The scattering length of the finite-range potential (1 − r⁴)²/r in the s wave, bounded by its Born series

In the continuum in three dimensions, H = −∇² + g v(r) (ħ = 1, mass ½), with v(r) = (1 − r⁴)²/r for r < 1 and v = 0 beyond. At zero energy and ℓ = 0 the radial function R approaches 1 − a/r. How tightly do N Born terms confine a at g = −1.2 and g = 6, and what changes with ℓ = 1?

Bounds are rounded outwards (lower ones down, upper ones up), as is the limit on the eigenvalues x, but coefficients in formulas go to the nearest. Percentages, except shares of μ, come from the printed numbers.

Expand R = Σ(−g)ⁿfₙ from the free solution f₀ = 1. Later orders are bounded and solve −fₙ₊₁″ − 2fₙ₊₁′/r = v fₙ with fₙ₊₁′(1) = −fₙ₊₁(1). Then a = m₀g − m₁g² + m₂g³ − …, with mₙ = fₙ₊₁(1).

v f₀ = 1/r − 2r³ + r⁷
f₁ = 32/45 − r/2 + r⁵/15 − r⁹/90
m₀ = 4/15 ≈ 0.2666667
v f₁ = 32/(45r) − 1/2 − 64r³/45 + 16r⁴/15 + 32r⁷/45 − 29r⁸/45 + 4r¹²/45 − r¹⁶/90
f₂ = 5312/14175 − 16r/45 + r²/12 + 32r⁵/675 − 8r⁶/315 − 16r⁹/2025 + 29r¹⁰/4950 − 2r¹⁴/4725 + r¹⁸/30780
m₁ = 40192/329175 ≈ 0.1220992
m₂ = 102479/1755600, m₃ ≈ 0.02809711, m₄ ≈ 0.01354103, m₅ ≈ 0.006527458, m₆ ≈ 0.003146708

These are moments of a positive measure μ on the eigenvalues x of the Birman–Schwinger kernel K = √v (−∇²)⁻¹ √v, and a = ∫ g dμ/(1 + gx). Here Tr K = 32/45 ≈ 0.71111 and Tr K² = 128/525 ≈ 0.24381, which exceeds each x², so 0 < x < 1/2. For g > −2, Jensen's inequality for dμ shows that (4g/15)/(1 + 10048g/21945) is below a for repulsion and above it for attraction. For x dμ it gives a ≤ 4g/15 − (40192g²/329175)/(1 + 307437g/643072). For (1 − 2x)dμ, whose mean is (m₁ − 2m₂)/(m₀ − 2m₁) = 14099/59168, it gives a ≥ 0.0429255g/(1 + 14099g/59168) + 0.223741g/(1 + g/2). With m₀m₂ − m₁² ≈ 0.00065782, m₀m₃ − m₁m₂ ≈ 0.00036531 and m₁m₃ − m₂² ≈ 0.000023270, the two-point Gauss rule sharpens the first formula to (4g/15 + 0.0259899g²)/(1 + 0.555334g + 0.0353745g²). Decimals are shown rounded, while these formulas, the Born sums and the bounds use unrounded ones. The tables use such rules for N moments, fixing nodes at the ends of the range as needed (Radau, Lobatto), and gaps are relative to a as found by direct integration.

At g = −1.2 the sector has no bound state, since 1.2 < 2:
N | Born sum | lower | upper | gap
1 | −0.3200 | −0.800 | −0.320 | 65%
2 | −0.4958 | −0.760 | −0.710 | 6.8%
3 | −0.5967 | −0.7434 | −0.7324 | 1.5%
4 | −0.6550 | −0.7370 | −0.734840 | 0.29%
5 | −0.6886 | −0.734951 | −0.7348862 | 0.0088%
6 | −0.7081 | −0.7348904 | −0.734887983 | 0.00033%
Direct integration (uncertified) gives −0.734888004, so the four-term sum misses by 11% and the Gauss rule by 0.0065%.

At g = 6 the series diverges, its radius being below m₀/m₁ ≈ 2.184:
N | Born sum | lower | upper | gap
1 | 1.600 | 0.400 | 1.60 | 265%
2 | −2.796 | 0.426 | 0.502 | 17%
3 | 9.813 | 0.441 | 0.464 | 5.1%
4 | −26.60 | 0.45234 | 0.4592 | 1.5%
5 | 78.69 | 0.45251 | 0.452969 | 0.10%
6 | −225.9 | 0.4528786 | 0.452943 | 0.014%
7 | 655.0 | 0.4528796 | 0.45288260 | 0.00066%
Direct integration (uncertified) gives 0.45288228, so the upper bound has 92% of the slack at N = 4. The hard sphere's a ≤ 1 beats the upper bound up to N = 1.

With ℓ = 1, R approaches r − a/r², R/r = Σ(−g)ⁿfₙ, f₀ = 1 and −fₙ₊₁″ − 4fₙ₊₁′/r = v fₙ with fₙ₊₁′(1) = −3fₙ₊₁(1):
v f₀ = 1/r − 2r³ + r⁷
f₁ = 32/135 − r/4 + r⁵/20 − r⁹/108
m₀ = 1/36 ≈ 0.02777778
v f₁ = 32/(135r) − 1/4 − 64r³/135 + 11r⁴/20 + 32r⁷/135 − 97r⁸/270 + 37r¹²/540 − r¹⁶/108
f₂ = 4409/127575 − 8r/135 + r²/40 + 8r⁵/675 − 11r⁶/1080 − 8r⁹/3645 + 97r¹⁰/35100 − 37r¹⁴/128520 + r¹⁸/40824
m₁ = 1424/626535 ≈ 0.002272818
m₂ = 89893/413513100, m₃ ≈ 0.00002171810
Now Tr K = 32/135 ≈ 0.23704 and Tr K² = 22/1701 ≈ 0.012934, so 0 < x < 1/8.7. For g > −8.7, 0.0136755g/(1 + 0.0476668g) + 0.0141023g/(1 + 10g/87) ≤ a ≤ g/36 − (1424g²/626535)/(1 + 89893g/939840). At g = −1.2 that is −0.0370367 ≤ a ≤ −0.0370305, around the integrated −0.037033115, a gap of 0.017% instead of 1.5%. The Gauss rule (g/36 + 0.00120218g²)/(1 + 0.125100g + 0.00240988g²) gives a ≤ −0.037033084. Numerically, the largest x is 1/9.781 instead of 1/2.074, and its share of μ 72% instead of 94%.